The dipole moment μ_z of 1,3,4-oxadiazole from energy bounds alone

1,3,4-Oxadiazole, C₂H₂N₂O, is the planar ring O–CH–N–N–CH, numbered 1 to 5 in that order. The ring atoms lie on a circle in the yz plane, with z pointing from its centre to O1 and numbers increasing from +z towards +y, and outside bonds are radial. Its bonds, and their symmetric copies, are O1–C2 = 1.34, C2–N3 = 1.30, N3–N4 = 1.38 and C–H = 1.09 Å. Ĥ is the Coulomb Hamiltonian of 6 π electrons (30 more are frozen) in 5 orbitals: π₁² π₂² π₃² of Hartree–Fock (RHF) in cc-pVDZ, and the 2 virtual π combinations closest to the STO-3G space. Its rounded integrals define a finite-basis problem, not the continuum one. Energies are in mEh, with totals counted from E(RHF) = −260.625 Eh. The Fock levels are π₁ −695 (54% on O1), π₂ −484 (33% each on N3 and N4), π₃ −391 (31% each on C2 and C5), π₄ 220 (33% each on C2 and C5) and π₅ 281 (31% each on N3 and N4). Percentages are uncertified weights of orbitals on atoms and, below, of vectors in excitations i → a of the RHF determinant (only the largest are listed).

ψ is the lowest of 28 ¹A₁ states (in C₂v), and A is the dipole moment μ_z, Σqz over all charges q, about the centre of nuclear charge (in D). Operators are projected on these states. Enclose ⟨A⟩ in ψ from the concavity of the lowest energy of Ĥ + λA, using a sharp floor under the second level and these trial states, found anew at each λ in fixed orbitals: Ritz vectors in the Hartree–Fock determinant's Krylov spaces. Bounds are rounded outwards. Widths are taken from the printed bounds; other table entries, intermediate steps and diagnostics use unrounded values.

As exceptions, the worked example's bounds on ⟨A⟩, its δ, each λ* and ratios quoted in the text come from the printed numbers. The Ritz bound U is rounded up, and Temple's L down.

Shell by shell, RHF gives 4.167 (frozen electrons) − 2×2.635 (π₁) + 2×1.344 (π₂) + 2×0.906 (π₃) ≈ 3.40. A's spectrum lies between A₋ = −11.6 and A₊ = 19.5. With ψ as a trial state, the lowest ¹A₁ level of Ĥ + λ(A − 3.4) obeys E₀(λ) ≤ E₀(0) + λ(⟨A⟩ − 3.4). So ⟨A⟩ is enclosed by a Ritz bound U ≥ E₀(0) and Temple's L = E − σ²/(β − E) ≤ E₀(±λ), where E and σ are a trial state's mean energy and spread. β is the second level (at λ = 0, 34% π₂ → π₄) rounded down, and is proved by an untimed Cholesky factorization after lifting the lowest state. λ is in mEh per D.

Krylov 4 (4 functions) has U = −57.277. At λ = 5, L = −59.3752 − 17.382²/(278 + 59.3752) ≈ −60.271, so ⟨A⟩ ≥ 3.4 + (−60.271 + 57.277)/5 ≈ 2.80. At λ = −5, L = −57.2009 − 10.989²/(293 + 57.2009) ≈ −57.546, so ⟨A⟩ ≤ 3.4 + (−57.277 + 57.546)/5 ≈ 3.46.
λ | E | σ | β | L | ⟨A⟩
−20 | −69.254 | 13.0 | 304 | −69.704 | ≤ 4.03
−10 | −59.156 | 9.52 | 299 | −59.410 | ≤ 3.62
−5 | −57.201 | 11.0 | 293 | −57.546 | ≤ 3.46
−2 | −57.004 | 12.7 | 289 | −57.469 | ≤ 3.50
−1 | −57.100 | 13.3 | 288 | −57.614 | ≤ 3.74
0 | −57.277 | 14.0 | 286 | −57.847 | –
1 | −57.536 | 14.6 | 285 | −58.162 | ≥ 2.51
2 | −57.875 | 15.3 | 283 | −58.564 | ≥ 2.75
5 | −59.375 | 17.4 | 278 | −60.271 | ≥ 2.80
10 | −63.474 | 20.7 | 268 | −64.766 | ≥ 2.65
20 | −77.531 | 26.8 | 247 | −79.751 | ≥ 2.27

Summed over excited states, the uncertified curvature −E₀″(0) is χ = 2×3.96²/476 (45% π₂ → π₄) + 2×1.87²/574 (42% π₁ → π₄) + 2×1.05²/669 (33% π₁ → π₄) + … ≈ 0.0820. If the uncertainty δ = U − L(0) = 0.570 and χ stayed constant, ±λ would give a width of 2δ/λ + χλ, which is least, 0.61, at λ* = √(1.140/0.0820) ≈ 3.7. Of the actual 0.66, rounding aside, about 63% comes from curvature, 25% from the errors of L and the rest from the error of U. Upper bounds E cannot replace L: doing so at λ = ±0.2 would claim [3.174, 3.190], and miss the true 3.161.

For each trial space, trying round λ in a range set by λ*, the excitation gap and A's spread, and with the width in units of 0.234, the distance from RHF's 3.395 to the uncertified true 3.161:
trial | dimension | ms each | δ | λ* | best λ tried | lower | upper | width
RHF | 1 | <0.1 | 170 | 64 | 20, −50 | −10 | 14 | 100
Krylov 2 | 2 | 0.2 | 20 | 22 | ±20 | 0.6 | 5.1 | 19
Krylov 4 | 4 | 0.4 | 0.57 | 3.7 | ±5 | 2.80 | 3.46 | 2.8
Krylov 6 | 6 | 0.5 | 0.014 | 0.58 | ±0.5 | 3.110 | 3.210 | 0.43
Krylov 8 | 8 | 0.6 | 0.00050 | 0.11 | ±0.1 | 3.151 | 3.170 | 0.081

From Krylov 4 to Krylov 8, δ shrinks 1100-fold and the width 35-fold. The RHF value, 3.3953, is first excluded by Krylov 6, and Krylov 8 proves that correlation in this space lowers ⟨A⟩ by 0.225 to 0.245 D. ⟨A⟩ is positive, as Krylov 2 is the first to prove. Of the uncertified shift, −0.234, changes of occupation (chiefly π₁ −0.017, π₂ −0.043, π₃ −0.076, π₄ +0.069 and π₅ +0.066) supply 0.018. The other −0.252 is off-diagonal, A_pq times the density matrix, with its largest terms from π₂–π₄ (2×2.72×(−0.0265) ≈ −0.14) and π₁–π₂ (2×3.48×(−0.0178) ≈ −0.12).